A spin glass with unequal bonds on the kagome lattice, repeating every 18 sites

The infinite kagome lattice consists of the integer points (x, y) with x and y not both even, with metric R² = x² + xy + y². Spins σ = ±1 have H = −Σ J σσ′, with bonds on the pairs at R² = 1. The couplings have periods (6,0) and (0,4). A cell's sites are a (1,0), b (3,0), c (5,0), d (0,1), e (1,1), f (2,1), g (3,1), h (4,1), i (5,1), j (1,2), k (3,2), l (5,2), m (0,3), n (1,3), o (2,3), p (3,3), q (4,3), r (5,3). Two letters name a bond, which may cross into the next cell. Unless listed, J = 1.

Sample 1: J = −1 on bp, ch, cr, de, mr, pq; J = −2 on fg; J = 2 on ao, gh, hi, kp, lr, mn, no, op; J = −3 on an; J = 3 on ad, bf, bq, gk, hk.
Sample 2: J = −1 on ao, bf, il, ko; J = −2 on bg, de, no; J = 2 on ci, ej, hi, lq, lr, pq, qr; J = −3 on ad, dl, fj, gk; J = 3 on cr, di, jm, jn, mr.
Sample 3: J = −1 on ci, ef, jm, lq; J = −2 on bf, lr; J = 2 on ae, an, ej, mr; J = −3 on bg, gh, hi, hk, jn, mn, pq; J = 3 on ad, ao, bq, cm, di, dl, gk, kp, op.
Sample 4: J = −1 on ae, bf, fg, fj; J = −2 on jn, lq, op; J = 2 on bq, de, ef, il, jm, ko; J = −3 on an, bp, ch, hk, no; J = 3 on cm, dl, kp, mr, qr.

Bound each sample's ground-state energy per cell, E₀, over all configurations of the infinite lattice.

Per cell, E = −S + 2W, where S is the sum of the strengths |J|, and W is that sum over the broken (positive) terms. A loop with a negative product of J is frustrated: it must break a bond. If such loops are weighted so that those through each term add to at most its strength, their total weight is at most W. Those tried here repeat no letter, and loops must close in the infinite lattice.

Sample 1 has S = 57. Its shortest candidates have 3 terms (ade, ano, bfg, chi), and the best weights give W ≥ 5. Breaking ae, ao, bg, ch in every cell would pay for these, but gives adicmn no break. Allowing up to 6, 7 terms (8, 26 candidates) gives 6, 7.
The certificate puts weight 2 on ano; 1 on ade, bfg, adicmn, hilqpk, bfghcrq. So E₀ ≥ −57 + 2·7 = −43.
Setting σ = +1 only on b, c, e, f, j, m, n, q breaks ae, bg, ci, lq, no, qr, so W = 7 and E₀ = −43. The shortest loops proved 71% of W. A ground state can break terms with spare strength only at zero density, and here these are ad, bf, bp, bq, dl, ef, ej, fj, gh, gk, hi, hk, jm, jn, ko, kp, lr, mn, mr, op.

Sample 2 has S = 64. Its shortest candidates have 3 terms (efj, ghk, kop), and the best weights give W ≥ 3. Breaking ef, gh, ko in every cell would pay for these, but gives adicmn no break. Allowing up to 6, 7 terms (6, 27 candidates) gives 4, 5.
The certificate puts weight 1 on efj, adicmn, bghcrq, hilqpk, aejfbpo. So E₀ ≥ −64 + 2·5 = −54.
Setting σ = +1 only on d, f, g, l, o, p, q, r, and reversing all spins with each step of (6,0) or (0,4), breaks an, ao, ef, gh, kp, so W = 5 and E₀ = −54. The shortest loops proved 60% of W. Strength is spare on ad, bg, ci, cr, de, di, dl, fg, fj, gk, hi, jm, jn, ko, lq, lr, mr, no, pq, qr.

Sample 3 has S = 74. Its shortest candidates have 3 terms (bpq, efj, jmn), and the best weights give W ≥ 3. Breaking bp, ef, jm in every cell would pay for these, but gives fgkonj no break. Allowing up to 6, 7 terms (4, 15 candidates) gives 3, 5.
The certificate puts weight 1 on bpq, jmn, fgkonj, aefbqpo, dejnmrl. So E₀ ≥ −74 + 2·5 = −64.
Setting σ = +1 only on b, c, h, m, q, r breaks bp, ef, jn, so W = 5 and E₀ = −64. The shortest loops proved 60% of W.

Sample 4 has S = 65. Its shortest candidates have 3 terms (ade, bpq, chi, efj, ghk, jmn, kop, lqr), and the best weights give W ≥ 9.
The certificate puts weight 2 on kop; 1 on ade, bpq, chi, efj, ghk, jmn, lqr. So E₀ ≥ −65 + 2·9 = −47.
Setting σ = +1 only on a, d, e, f, h, n, q, r, and reversing all spins with each step of (6,0) or (0,4), breaks ae, ej, gh, hi, lr, mn, op, pq, so W = 9 and E₀ = −47. Strength is spare on an, ao, bf, bg, bp, bq, ch, cm, cr, de, di, dl, ef, fg, hk, il, jm, jn, kp, lq, mr, no, qr.

All this took 0.3 s, with the cell's loops already listed.